Testing twelve moments of two boson modes

The a are boson annihilation operators. Does any state have these means?
  (a) ⟨a₁⁴⟩ = −0.6, ⟨a₁a₂³⟩ = 0.3, ⟨a₁³a₂⟩ = −0.2, ⟨a₁†a₁⟩ = 0, ⟨a₂†a₁⟩ = −0.6, ⟨a₂†a₂⟩ = 1.3, ⟨a₁²a₂²⟩ = −0.1, ⟨a₁†²a₁²⟩ = 0.2, ⟨a₂†²a₁²⟩ = −0.1, ⟨a₂†²a₂²⟩ = 0.6, ⟨a₁†a₂†a₁²⟩ = 0.6, ⟨a₁†a₂†a₁a₂⟩ = 0.6
  (b) ⟨a₁⁴⟩ = −0.6, ⟨a₁a₂³⟩ = 0.2, ⟨a₁³a₂⟩ = −0.6, ⟨a₁†a₁⟩ = 1.52, ⟨a₂†a₁⟩ = 0.14, ⟨a₂†a₂⟩ = 0.62, ⟨a₁²a₂²⟩ = −0.2, ⟨a₁†²a₁²⟩ = 1.08, ⟨a₂†²a₁²⟩ = 0.3, ⟨a₂†²a₂²⟩ = 0.1, ⟨a₁†a₂†a₁²⟩ = 0.44, ⟨a₁†a₂†a₁a₂⟩ = 0.42
  (c) ⟨a₁⁴⟩ = 0, ⟨a₁a₂³⟩ = 0, ⟨a₁³a₂⟩ = 0, ⟨a₁†a₁⟩ = 1.3, ⟨a₂†a₁⟩ = −0.3, ⟨a₂†a₂⟩ = 0.25, ⟨a₁²a₂²⟩ = 0, ⟨a₁†²a₁²⟩ = 0.8, ⟨a₂†²a₁²⟩ = 0.4, ⟨a₂†²a₂²⟩ = 0.2, ⟨a₁†a₂†a₁²⟩ = −0.2, ⟨a₁†a₂†a₁a₂⟩ = 0.05
  (d) ⟨a₁⁴⟩ = 0.1, ⟨a₁a₂³⟩ = −0.2, ⟨a₁³a₂⟩ = 0.4, ⟨a₁†a₁⟩ = 0.55, ⟨a₂†a₁⟩ = −0.3, ⟨a₂†a₂⟩ = 0.7, ⟨a₁²a₂²⟩ = −0.2, ⟨a₁†²a₁²⟩ = 0.2, ⟨a₂†²a₁²⟩ = −0.4, ⟨a₂†²a₂²⟩ = 0.8, ⟨a₁†a₂†a₁²⟩ = 0, ⟨a₁†a₂†a₁a₂⟩ = 0.35

(a) For A = x₁·a₁†² + x₂·a₁†a₂† + x₃·a₁² + x₄·a₂² with real x, every state has ⟨A†A⟩ = xᵀMx ≥ 0. Here Mᵢⱼ is the real part of ⟨Oᵢ†Oⱼ⟩, for the operators O in A. The given means are real, so the adjoint of each operator has the same mean:
  M₁₁ = 2 + 4⟨a₁†a₁⟩ + ⟨a₁†²a₁²⟩; M₁₂ = 2⟨a₂†a₁⟩ + ⟨a₁†a₂†a₁²⟩; M₁₃ = ⟨a₁⁴⟩; M₁₄ = ⟨a₁²a₂²⟩
  M₂₂ = 1 + ⟨a₁†a₁⟩ + ⟨a₂†a₂⟩ + ⟨a₁†a₂†a₁a₂⟩; M₂₃ = ⟨a₁³a₂⟩; M₂₄ = ⟨a₁a₂³⟩
  M₃₃ = ⟨a₁†²a₁²⟩; M₃₄ = ⟨a₂†²a₁²⟩
  M₄₄ = ⟨a₂†²a₂²⟩
With the given numbers, M = [[2.2, −0.6, −0.6, −0.1], [−0.6, 2.9, −0.2, 0.3], [−0.6, −0.2, 0.2, −0.1], [−0.1, 0.3, −0.1, 0.6]]. No principal 2 × 2 minor is negative. Completing squares,
  10xᵀMx = (1/2)(−6x₁ − 2x₂ + 2x₃ − x₄)² + 4(x₁ − 3x₂ − x₄)² + (1/6)(−20x₂ + 3x₄)² − (227/3)x₂².

The squared forms are independent, so a negative coefficient makes xᵀMx negative for some x, and no state has these means. For example, A = 6a₁² + a₁†a₂† + 2a₁†² + a₂² demands 9 + 8⟨a₂†a₁⟩ + 17⟨a₁†a₁⟩ + ⟨a₂†a₂⟩ + 2⟨a₁a₂³⟩ + 4⟨a₁²a₂²⟩ + 12⟨a₂†²a₁²⟩ + 12⟨a₁³a₂⟩ + 24⟨a₁⁴⟩ + ⟨a₁†a₂†a₁a₂⟩ + 4⟨a₁†a₂†a₁²⟩ + 40⟨a₁†²a₁²⟩ + ⟨a₂†²a₂²⟩ ≥ 0, but 9 + 8·(−0.6) + 1.3 + 2·0.3 + 4·(−0.1) + 12·(−0.1) + 12·(−0.2) + 24·(−0.6) + 0.6 + 4·0.6 + 40·0.2 + 0.6 = −0.7.

(b) With the given numbers, M = [[9.16, 0.72, −0.6, −0.2], [0.72, 3.56, −0.6, 0.2], [−0.6, −0.6, 1.08, 0.3], [−0.2, 0.2, 0.3, 0.1]]. Completing squares,
  50xᵀMx = 5(−2x₁ + 2x₂ + 3x₃ + x₄)² + (−20x₂ + 3x₃)² + (2/219)(219x₁ + 28x₂)² − (54566/219)x₂².

No state has these means: A = 2a₁² + a₁†a₂† − 5a₂² demands 1 + ⟨a₁†a₁⟩ + ⟨a₂†a₂⟩ − 10⟨a₁a₂³⟩ − 20⟨a₂†²a₁²⟩ + 4⟨a₁³a₂⟩ + ⟨a₁†a₂†a₁a₂⟩ + 4⟨a₁†²a₁²⟩ + 25⟨a₂†²a₂²⟩ ≥ 0, but 1 + 1.52 + 0.62 − 10·0.2 − 20·0.3 + 4·(−0.6) + 0.42 + 4·1.08 + 25·0.1 = −0.02.

(c) With the given numbers, M = [[8, −0.8, 0, 0], [−0.8, 2.6, 0, 0], [0, 0, 0.8, 0.4], [0, 0, 0.4, 0.2]]. Completing squares,
  5xᵀMx = (2x₃ + x₄)² + (2/5)(10x₁ − x₂)² + (63/5)x₂².

No square has a negative coefficient, which proves nothing by itself. But the means are those of (3a₁† + a₁†a₂† − 2a₁†² − a₂†²)|0⟩, of squared norm 20.

(d) With the given numbers, M = [[4.4, −0.6, 0.1, −0.2], [−0.6, 2.6, 0.4, −0.2], [0.1, 0.4, 0.2, −0.4], [−0.2, −0.2, −0.4, 0.8]]. Completing squares,
  10xᵀMx = (1/2)(x₁ + 4x₂ + 2x₃ − 4x₄)² + (1/174)(87x₁ − 16x₂)² + (2/62553)(719x₂ + 261x₄)² − (1566/719)x₄².

No state has these means: A = −5a₁² + a₁†a₂† − 2a₂² demands 1 + ⟨a₁†a₁⟩ + ⟨a₂†a₂⟩ − 4⟨a₁a₂³⟩ + 20⟨a₂†²a₁²⟩ − 10⟨a₁³a₂⟩ + ⟨a₁†a₂†a₁a₂⟩ + 25⟨a₁†²a₁²⟩ + 4⟨a₂†²a₂²⟩ ≥ 0, but 1 + 0.55 + 0.7 − 4·(−0.2) + 20·(−0.4) − 10·0.4 + 0.35 + 25·0.2 + 4·0.8 = −0.4.